Two coupled potential curves

(a) A particle on the line with two internal states has H = −d²/dx² + [[V₁, C], [C, V₂]] (ħ²/2m = 1), with V₁ = x² + 4x, V₂ = x² + 2 and C = 3. Enclose its lowest energy E₀.
(b) As in (a), with C = 5.

Bounds are rounded outwards (lower ones down, upper ones up). Gaps and percentages come from the rounded numbers as printed.

(a) Each channel obeys −d²/dx² ≥ W′ − W² with a W of its own. So with Uᵢ = Vᵢ + Wᵢ′ − Wᵢ², H ≥ E if U₁ > E and (U₁ − E)(U₂ − E) ≥ C² everywhere.

The uncoupled oscillators' W₁ = x + 2 and W₂ = x give the constants −3 and 3, so E₀ ≥ −√(3² + 9) = −3√2 > −4.2427.

Take W₁ = W₂ = 4x/5 + 7/5, and E = −33/8. Then
  U₁ − E = 9x²/25 + 44x/25 + 593/200 = (9/25)(x + 22/9)² + 293/360
  U₂ − E = 9x²/25 − 56x/25 + 993/200
  (U₁ − E)(U₂ − E) − C² = 81x⁴/625 − 108x³/625 − 2719x²/2500 + 2621x/1250 + 228849/40000 = (81/625)(x² − 2x/3 − 67/12)² + (151/500)(x + 283/151)² + 5995/9664
so E₀ ≥ −33/8 = −4.125.

Upper bound. Put exp(−a(x − bᵢ)²/2) in channel i, with overlap exp(−a(b₁ − b₂)²/4). For a = 1, b₁ = −9/5 and b₂ = −7/5, the channels' energies are 1/2 + 1/2 − 99/25 = −74/25 and 1/2 + 1/2 + 99/25 = 124/25, and their coupling is 3e^(−1/25). So E₀ ≤ 1 − √((99/25)² + 9e^(−2/25)) < −3.8979.

So −4.1250 ≤ E₀ ≤ −3.8979, a gap of 24% of the height above the lower adiabatic curve's minimum (0.949). Numerically (uncertified) E₀ ≈ −3.90444. On the same scale the lower bounds −4.2427 and −4.1250 miss it by 36% and 23%, and the upper by 0.69%.

(b) The uncoupled oscillators' W₁ = x + 2 and W₂ = x give the constants −3 and 3, so E₀ ≥ −√(3² + 25) = −√34 > −5.8310.

Take W₁ = W₂ = 5x/6 + 41/30, and E = −107/20. Then
  U₁ − E = 11x²/36 + 31x/18 + 971/225 = (11/36)(x + 31/11)² + 6233/3300
  U₂ − E = 11x²/36 − 41x/18 + 1421/225
  (U₁ − E)(U₂ − E) − C² = 121x⁴/1296 − 55x³/324 − 607x²/900 + 424x/405 + 114166/50625 = (121/1296)(x² − 10x/11 − 22/5)² + (7/100)(x + 15/7)² + 552/4375
so E₀ ≥ −107/20 = −5.35.

For a = 9/10, b₁ = −17/10 and b₂ = −7/5, the channels' energies are 9/20 + 5/9 − 391/100 = −1307/450 and 9/20 + 5/9 + 99/25 = 4469/900, and their coupling is 5e^(−81/4000). So E₀ ≤ 371/360 − √((787/200)² + 25e^(−81/2000)) < −5.2537.

So −5.3500 ≤ E₀ ≤ −5.2537, a gap of 11% of the height above the lower adiabatic curve's minimum (0.917). Numerically (uncertified) E₀ ≈ −5.25500. On the same scale the lower bounds −5.8310 and −5.3500 miss it by 63% and 10%, and the upper by 0.14%.